Casimir inequalities for the spin-1 Heisenberg J₁–J₃ chain

Each site n ∈ ℤ has a spin Sₙ of length 1 (ħ = 1), and

H = Σₙ [−Sₙ·Sₙ₊₁ + Sₙ·Sₙ₊₃].

Bound the ground-state energy per site, e, in exact rationals by adding angular momenta.

Bounds and percentage ranges are rounded outwards (lower ends down, upper ends up), but a fraction's decimal after ≈ is rounded to the nearest. The gap and percentages come from the printed bounds.

Averaged over n, let x = ⟨Sₙ·Sₙ₊₁⟩ and y = ⟨Sₙ·Sₙ₊₃⟩, so that e = −x + y. A block here is two groups of spins, with one coupling inside each and one between them. The pairs in a group of total length A add up to [A(A + 1) − Σs(s + 1)]/2, and groups of lengths A ≥ B have a scalar product in [−B(A + 1), AB]. A block's lowest level is a linear inequality on the means, and a linear program combines these.

Single bonds give x ≤ 1 and y ≥ −2, so e ≥ −1 − 2 = −3.

Blocks of three spins:
- S₄·(S₁ + S₇) ≥ −1×(2 + 1), so y ≥ −3/2 (the last optimum had −2).
Then e = −x + y ≥ −1 − 3/2 = −5/2 = −2.5. An optimal point is x = 1, y = −3/2. Such blocks of four, five or six gain nothing in x and y alone.

Bring in the uncoupled p = ⟨Sₙ·Sₙ₊₂⟩, which must cancel in the end:
- With S₁ + S₄ of length 0, 1 or 2, −S₂·(S₁ + S₄) + S₁·S₄ is at least 0 − 2 = −2, −1 − 1 = −2 or −2 + 1 = −1, so −x + y − p ≥ −2.
- With S₁ + S₃ of length 0, 1 or 2, −2 S₂·(S₁ + S₃) + S₁·S₃ is at least 0 − 2 = −2, −2 − 1 = −3 or −4 + 1 = −3, so −4x + p ≥ −3.
Then e = (1/5)(−x + y − p) + (1/5)(−4x + p) + (4/5)y ≥ −2/5 − 3/5 − 6/5 = −11/5 = −2.2. An optimal point is x = 7/10, y = −3/2, p = −1/5.

All two-group blocks of up to six among seven consecutive spins, with 6 unknowns, give e ≥ −2.1796 from 6 inequalities, a separate certificate that is not printed. The uncoupled p was picked with hindsight, by trying subsets of the means in this program's certificate.

From above, take products of blocks in which two groups at full length are coupled to their least total spin. The projection theorem gives the moments, and a bond between blocks has their product. Periods of 1, 2, 3, 4 and 6 sites were searched.
- Single spins, repeated every six sites: point S₁, S₅, S₆ up and S₂, S₃, S₄ down. Then x = (−2×1 + 4×1)/6 = 1/3 and y = −1, so e ≤ −4/3 ≈ −1.3333.
- Pairs: nothing lower was found.
- Up to four spins: nothing lower was found.

Numerically, weighted clusters of 8 spins certify e ≥ −1.950 (0.6 s), and a matrix-product state of bond dimension 32 certifies e ≤ −1.791 (1 s). The gap between the rational bounds −2.1796 (from all two-group blocks) and −4/3 is 0.846, about 47% of |e| ≈ 1.791. By the numerical bounds, the rational lower bound's own error is 27 to 46% of that gap.

The matrix-product state has x = 0.494, y = −1.298 and p = −0.447 (uncertified). Its excess over −11/5, which includes its own error, is the sum of each inequality's slack times its multiplier:

inequality | slack | multiplier | product
−x + y − p ≥ −2 | 0.655 | 1/5 | 0.131
−4x + p ≥ −3 | 0.577 | 1/5 | 0.115
y ≥ −3/2 | 0.202 | 4/5 | 0.162

These products, from the rounded means, add up to 0.408.